The Neumann gap of a polyomino of 24 squares

· A · · · · ·
· B C D · · ·
· E F G · H ·
· I J K L M N
O P · Q R S ·
T · · U V W ·
· · · · · X ·

With ∂ψ/∂n = 0 on the boundary of these 24 unit squares, the continuum −∇² has λ₁ = 0. Bound λ₂. How good are the upper bounds from its area and moments?

Bounds are rounded outwards (lower ones down, upper ones up). Widths and ratios come from the printed bounds.

Let m be the mean of ψ on a square. Over adjacent pairs, Σ(m − m′)² ≤ ∫|∇ψ|², and the variance within the squares is at most ∫|∇ψ|²/π². Adding the variances between and within them gives 1/λ₂ ≤ 1/a + 1/π², where a is the gap of the squares' graph Laplacian.

Dropping BE, CF, EI, FJ, LR, MS, UV and VW leaves a tree. Join every pair of squares by its path. By Cauchy–Schwarz, 24/a is at most the largest total length of the paths through one link.

link | smaller side | sizes | each side's summed distances to it | total length
GK | ABCDEFG | 7, 17 | 13, 44 | 7×17 + 17×13 + 7×44 = 648
KQ | QRSUVWX | 7, 17 | 13, 44 | 7×17 + 17×13 + 7×44 = 648
QR | RSVWX | 5, 19 | 7, 62 | 5×19 + 19×7 + 5×62 = 538
JK | IJOPT | 5, 19 | 10, 49 | 5×19 + 19×10 + 5×49 = 530
IJ | IOPT | 4, 20 | 6, 68 | 4×20 + 20×6 + 4×68 = 472
DG | ABCD | 4, 20 | 6, 64 | 4×20 + 20×6 + 4×64 = 456
KL | HLMN | 4, 20 | 5, 55 | 4×20 + 20×5 + 4×55 = 400
IP | OPT | 3, 21 | 3, 88 | 3×21 + 21×3 + 3×88 = 390
CD | ABC | 3, 21 | 3, 84 | 3×21 + 21×3 + 3×84 = 378
RS | SWX | 3, 21 | 3, 82 | 3×21 + 21×3 + 3×82 = 372
LM | HMN | 3, 21 | 2, 75 | 3×21 + 21×2 + 3×75 = 330
OP | OT | 2, 22 | 1, 109 | 2×22 + 22×1 + 2×109 = 284
BC | AB | 2, 22 | 1, 105 | 2×22 + 22×1 + 2×105 = 276
SW | WX | 2, 22 | 1, 103 | 2×22 + 22×1 + 2×103 = 272
FG | EF | 2, 22 | 1, 71 | 2×22 + 22×1 + 2×71 = 208
OT | T | 1, 23 | 0, 131 | 23 + 131 = 154
AB | A | 1, 23 | 0, 127 | 23 + 127 = 150
WX | X | 1, 23 | 0, 125 | 23 + 125 = 148
HM | H | 1, 23 | 0, 97 | 23 + 97 = 120
MN | N | 1, 23 | 0, 97 | 23 + 97 = 120
EF | E | 1, 23 | 0, 93 | 23 + 93 = 116
RV | V | 1, 23 | 0, 87 | 23 + 87 = 110
QU | U | 1, 23 | 0, 73 | 23 + 73 = 96

So a ≥ 1/27 and λ₂ ≥ 0.0368. The full Laplacian has the diagonal (1, 3, 3, 2, 3, 4, 3, 1, 3, 3, 4, 3, 4, 1, 2, 2, 3, 4, 3, 1, 2, 3, 3, 1). With 0.0972 taken off it, the pivots are 0.903, 1.80, 2.35, 1.48, 2.18, 2.57, 1.47, 0.903, 2.19, 1.45, 1.55, 2.26, 2.35, 0.478, 1.90, 0.090, −3.53, 6.32, 2.50, 0.662, 1.48, 1.55, 1.11, 0.0010. Only Q's is negative, so a > 0.0972 and λ₂ ≥ 0.0962. From above, try a bilinear ψ with these corner values:

  ·  13  13   ·   ·   ·   ·   ·
  ·  13  12   9   8   ·   ·   ·
  ·  12  11   8   7 −15 −15   ·
  ·  13  10   5  −2 −13 −15 −16
 20  17  13  −1  −8 −12 −15 −16
 21  20  18 −10 −11 −14 −15   ·
 22  22   · −12 −13 −16 −17   ·
  ·   ·   ·   ·   · −17 −17   ·

Summed from A to X, ∫|∇ψ|² = (4 + 12 + 60 + 12 + 28 + 124 + 348 + 16 + 148 + 636 + 510 + 424 + 40 + 6 + 52 + 154 + 348 + 112 + 34 + 16 + 30 + 78 + 30 + 4)/6 = 1613/3, ∫ψ² = (5854 + 5190 + 3630 + 2310 + 4774 + 2662 + 894 + 7576 + 6394 + 1938 + 336 + 2956 + 6826 + 8652 + 13714 + 10480 + 2190 + 4612 + 7072 + 16264 + 4776 + 6600 + 8664 + 10102)/36 = 72233/18 and ∫ψ = 1. Without its mean, ψ gives λ₂ ≤ 0.134. On triangles of diameter h, Crouzeix–Raviart elements with Liu's correction, and conforming linear ones, give these lower and upper bounds:

h | edges | lower | upper | width/upper | time
1 | 161 | 0.106 | 0.137 | 23% | 10 ms
1/2 | 610 | 0.114 | 0.127 | 10% | 30 ms
1/4 | 2372 | 0.1180 | 0.1228 | 3.9% | 60 ms
1/8 | 9352 | 0.1194 | 0.1213 | 1.6% | 0.4 s (also bounding λ₃ to λ₆)

From the picture's lower left corner, the centroid is (27/8, 27/8), the variances of x and y are 199/64 and 151/64, and their covariance is −139/192. So 3x − 2y, less its mean, gives λ₂ ≤ 0.282, which is 2.3 times the table's 0.1213. The disc of equal area (Szegő–Weinberger) gives 1.8412²π/24 ≤ 0.444, or 3.7 times.